Weighted clusters for the spin-1/2 XY model on the triangle-decorated quartz net, J = (1, 1), Δ = 0

Spins 1/2 sit on the infinite quartz net with an extra site joined to both ends of every bond. Its 3D cell has nine sites (A1 to A3, B1 to B6), and A2(0,−1,0) is A2 shifted by (0,−1,0) cells. Each cell's 18 bonds form two symmetry classes:
class 1, J₁ = 1: A1–A2, A1–A2(0,−1,0), A1–A3, A1–A3(−1,−1,0), A2–A3(0,0,1), A2–A3(−1,0,1) (original bonds, making a connected net)
class 2, J₂ = 1: A1–B1, A1–B2, A1–B3, A1–B4, A2–B2, A2–B4(0,1,0), A2–B5, A2–B6, A3–B1(1,1,0), A3–B3, A3–B5(0,0,−1), A3–B6(1,0,−1) (making a connected net)
H = Σ J (SˣᵢSˣⱼ + SʸᵢSʸⱼ + Δ SᶻᵢSᶻⱼ) counts each bond once, with Δ = 0 and ħ = 1. Bound the ground-state energy per site, e.

Bounds are rounded outwards (lower ones down, upper ones up), and a tiny safety margin can shift even round values. Gaps and percentages come from the printed numbers.

Let t₁, t₂ be the means of ⟨SˣSˣ + SʸSʸ⟩ over each class and z₁, z₂ those of ⟨SᶻSᶻ⟩ over each class. Then e = (2/3)t₁ + (4/3)t₂. One bond splits by its total Sᶻ, with levels −0.5, 0.5, 0. Term by term, e ≥ −2 × 0.5 = −1.0000.

Any state bounds e from above. These repeat a unit along the given cell vectors, perhaps with commuting or disjoint gates on top, so that interval arithmetic can evaluate them on the infinite lattice.
optimized unit | repeated by | e ≤
nine unentangled spins | (1,0,0) (0,1,0) (0,0,1) | −0.25 + 10⁻⁶
nine spins with 18 commuting gates exp(−iθSᶻSᶻ), one a bond, in local axes | (1,0,0) (0,1,0) (0,0,1) | −0.2644
one 15-site and one 12-site cluster | (1,0,0) (0,1,0) (0,0,3) | −0.2648
one 15-site and one 12-site cluster joined by five 4-site and one 3-site gate | (2,1,0) (1,2,0) (0,0,1) | −0.2825

For Anderson's cluster bound, spread one cell's total couplings, 6 for t₁, 12 for t₂, 0 for z₁ and 0 for z₂, over the matching terms in a cluster, to make an operator W. Averaged over its symmetry copies, ⟨W⟩ = 9e in the ground state, so e ≥ λ/9 for its lowest eigenvalue λ. The weights can be tuned, and other terms added with weights that cancel over equivalent places, since neither changes that average. These are six of 50 clusters tried with tuned weights, each the best trade-off of bound and simplicity in its size range, except V, picked as a weaker contrast:
I, A1 with four of its eight neighbours: A1, B1, A3(−1,−1,0), B2, A2
II, A1 with six of its eight neighbours: A1, B1, A3(−1,−1,0), B2, A2, B3, A3
III, A1 with its eight neighbours: A1, B1, B2, B3, B4, A2, A3, A2(0,−1,0), A3(−1,−1,0)
IV, a class-2 bond with its seven neighbours and three further sites: A1, B1, A3(−1,−1,0), B4, A2(0,−1,0), B3, A3, B2, A2, B6(0,−1,−1), A2(0,−1,−1), B3(−1,−1,0)
V, a class-1 octagon with four of its 40 neighbours: A1, A3, A1(1,1,0), A2(1,0,0), A1(1,0,0), A3(0,−1,0), A1(0,−1,0), A2(0,−1,0), B3, B4, B1(1,0,0), B2(1,0,0)
VI, a class-2 bond with its seven neighbours and five further sites: A1, B1, A3(−1,−1,0), B4, A2(0,−1,0), B3, A3, B2, A2, B6(0,−1,−1), A2(0,−1,−1), B6(0,−1,0), A3(−1,−1,1), B3(−1,−1,0)

The table has certified lower bounds on e, with the number of free weights in brackets. The gap is from a row's best bound to the best trial state's energy, relative to that energy's magnitude, 0.2825.
cluster | sites | bonds by class | equal weights | tuned weights | added pair terms | added four-site terms | gap | seconds
I | 5 | 2+4 | −0.3334 | −0.3334 (2) | none free | none free | 18% | <0.1
II | 7 | 3+6 | −0.3334 | −0.3181 (14) | −0.3181 (20) | −0.3181 (86) | 13% | 0.2
III | 9 | 4+8 | −0.3334 | −0.3013 (2) | none free | none free | 6.7% | 0.3
IV | 12 | 5+11 | −0.3651 | −0.3002 (28) | −0.2977 (80) | not run | 5.4% | 11
V | 12 | 8+8 | −0.4756 | −0.3334 (4) | −0.3334 (8) | not run | 18% | 1
VI | 14 | 6+13 | −0.3600 | −0.2999 (34) | not run | not run | 6.2% | 20
On IV, tuned weights close 79% of the gap from −0.3651 and added pair terms 3.0%. The 9 sites of III beat the 12 of V by 0.0321.

Number the sites of III from 1 to 9. Each row's terms share its weight evenly.
for | terms | equal weight | mean in a ground state of that W | tuned weight
t₁ | 1–6, 1–7, 1–8, 1–9 | 6 | −0.067 | 6
t₂ | 1–2, 1–3, 1–4, 1–5 | 6 | −0.067 | 7
t₂ | 2–9, 3–6, 4–7, 5–8 | 6 | −0.367 | 5
z₁ | 1–6, 1–7, 1–8, 1–9 | 0 | −0.033 | 0
z₂ | 1–2, 1–3, 1–4, 1–5 | 0 | −0.033 | 1.7
z₂ | 2–9, 3–6, 4–7, 5–8 | 0 | −0.183 | −1.7
Equal weights let t₂ be −0.367 on 2–9 but −0.067 on the equivalent 1–2. Tuning gives these two terms the weights 1.3 and 1.8, and both means become −0.226 in a mixture of the tuned W's lowest states. For total Sᶻ = 1/2, 3/2, 5/2, 7/2, 9/2, W's lowest levels are −2.7127, −2.7018, −2.6278, −2.5109, 0.0000. With these rounded weights, interval Cholesky factorization proves W ≥ −2.7128, so e ≥ −0.3015. The table's −0.3013 comes from a separate certificate, with the weights tuned to seven decimals.

The best lower bound is the table's entry for IV with added pair terms, whose certificate isn't printed. So −0.2977 ≤ e ≤ −0.2825, which is 0.0325 to 0.0477 below the unentangled state's −0.25.
uncertified mean | optimum of cluster IV | best trial state | difference × coefficient in e
t₁ | −0.0192 | 0.0694 | 0.0591
t₂ | −0.2136 | −0.2466 | −0.0440
z₁ | 0.0002 | 0.0233 | 0.0000
z₂ | −0.0795 | −0.0858 | 0.0000
The last column adds up to 0.0151, which differs from cluster IV's gap of 0.0152 owing to rounding.

Retuning cluster IV, without added terms, at other values of Δ gives these bounds, beside its uncertified means:
Δ | e ≥ | t₁ | t₂ | z₁ | z₂
−0.6 | −0.3001 | 0.00 | 0.00 | 0.25 | 0.25
−0.4 | −0.2593 | −0.02 | −0.21 | 0.01 | −0.08
−0.2 | −0.2793 | −0.01 | −0.22 | 0.01 | −0.08
0.2 | −0.3220 | −0.004 | −0.22 | 0.01 | −0.09
0.4 | −0.3450 | −0.01 | −0.22 | 0.00 | −0.09
0.8 | −0.3952 | −0.01 | −0.21 | −0.01 | −0.10
Used as a trial state at another Δ, the original ground state has energy e + ((2/3)z₁ + (4/3)z₂)(Δ), which can't be below that row's bound. Since e ≤ −0.2825, Δ = 0.8 gives (2/3)z₁ + (4/3)z₂ ≥ (−0.3952 + 0.2825)/0.8 ≥ −0.141 and Δ = −0.4 gives (2/3)z₁ + (4/3)z₂ ≤ (−0.2593 + 0.2825)/(−0.4) ≤ −0.058.